The transverse-field Ising model on a ring of 9 with one edge capped, at Γ = 1.5

With Pauli matrices on 10 sites, H = C − Γ Σ Xᵢ and C = Σ J ZᵢZⱼ over 11 bonds:
J = 2 on 5–6, 6–7
J = 1 on 1–10, 2–10, 4–5, 7–8
J = −1 on 1–2, 1–9, 2–3, 3–4, 8–9
Bound the lowest energy E₀.

Bounds are rounded outwards (lower ones down, upper ones up), and the values g(b) are rounded down before they are summed. Errors come from the printed bounds.

C is least, −13, in 2 configurations, such as {1,2,3,4,6,8,9} down. So −13 − 10×1.5 = −28 ≤ E₀ ≤ −15, the energy with every X = 1. Give each site half of its bonds' energy, of size at most ½Σ|J|. Xᵢ anticommutes with that, so E₀ ≥ −5×√(1.5² + 1²) − 4×√(1.5² + 1.5²) − √(1.5² + 2²) ≥ −20.000.

No off-diagonal element is positive, so E₀ ≥ min Hψ/ψ over configurations, for any ψ > 0 (Barta). Take ψ = r^(C/2) with r = 0.742. If flipping site i raises C by 2bᵢ, then Hψ/ψ = Σ g(bᵢ) with g(b) = −b/2 − 1.5×0.742ᵇ, which is at least −2.455 at b = 4, −2.113 at 3, −1.826 at 2, −1.613 at 1, −1.5 at 0, −1.522 at −1, −1.725 at −2, −2.172 at −3, −2.949 at −4. The worst configuration at each value of C:
C | configurations | down spins of the worst | Hψ/ψ
−13 | 2 | {1,2,3,4,6,8,9} | g(4) + 4g(3) + 5g(2) ≥ −20.037
−9 | 32 | {1,2,3,4,6,8} | g(4) + 3g(3) + 3g(2) + g(1) + g(0) + g(−2) ≥ −19.11
−7 | 48 | {1,3,4,6,8,9} | g(4) + 2g(3) + 3g(2) + g(1) + 2g(0) + g(−3) ≥ −18.944
−5 | 70 | {1,2,3,4,8,9} | 2g(3) + 5g(2) + 2g(−1) + g(−4) ≥ −19.349
−3 | 184 | {2,3,4,6,9} | g(4) + g(3) + 2g(2) + 2g(1) + g(0) + 2g(−2) + g(−3) ≥ −18.568
−1 | 184 | {1…9} | 2g(3) + 3g(2) + 2g(0) + 2g(−3) + g(−4) ≥ −19.997
1 | 152 | {2,3,4} | 3g(2) + g(1) + 2g(0) + 2g(−1) + g(−3) + g(−4) ≥ −18.256
3 | 182 | {1,2,3,9} | 2g(3) + g(2) + 2g(0) + 2g(−2) + 2g(−3) + g(−4) ≥ −19.795
5 | 104 | {2,3,4,9} | 2g(2) + g(1) + g(0) + g(−1) + 2g(−2) + 2g(−3) + g(−4) ≥ −19.03
7 | 40 | {1,2,4…8} | g(2) + 2g(1) + 4g(−2) + 2g(−3) + g(−4) ≥ −19.245
9 | 24 | {1,3,9} | g(1) + 2g(0) + 3g(−2) + 3g(−3) + g(−4) ≥ −19.253
11 | 2 | {3,9} | 2g(−1) + 5g(−2) + 2g(−3) + g(−4) ≥ −18.962
So Barta's bound is E₀ ≥ −20.037.

The eigenvector certifies −18.15183 ≤ E₀ ≤ −18.15182. It has mean X ≈ 0.75, and weight ≈ 0.18 on the 2 minima of C. Optimized Barta and Rayleigh bounds, with sizes counted after symmetry, and errors from that upper end relative to the 3.15182 that it gains below −15:
  log ψ ∝ C (1 parameter): −20.022 (59%) and −17.962 (6.0%)
  a weight per bond (6 parameters): −19.601 (46%) and −17.966 (5.9%)
  + ZᵢZⱼ at distance 2 (12 parameters, 0.3 s): −18.735 (19%) and −18.107 (1.4%)
  + all ZᵢZⱼ (25 parameters, 0.2 s): −18.434 (9.0%) and −18.1438 (0.25%)
  + any function of each bᵢ (26 parameters, 0.2 s): −18.374 (7.0%) and −18.1454 (0.20%)
Minimizing ⟨H⟩ subject only to ⟨O†O⟩ ≥ 0 needs no enumeration. It gives −18.487 (11%; 81 moments) with O spanned by 1 and single Paulis, −18.487 (11%; 148 moments) with bond ZZ too and −18.194 (1.3%; 792 moments, 0.9 s) with all bond strings.

The two simple lower bounds at other fields, each retuned:
Γ | anticommutation ≥ | r | Barta ≥ | E₀ ≤
0.25 | −13.26 | 0.45 | −13.36 | −13.12
1 | −16.52 | 0.669 | −16.64 | −15.11
3 | −32.84 | 0.849 | −32.74 | −31.47
10 | −100.90 | 0.951 | −100.84 | −100.42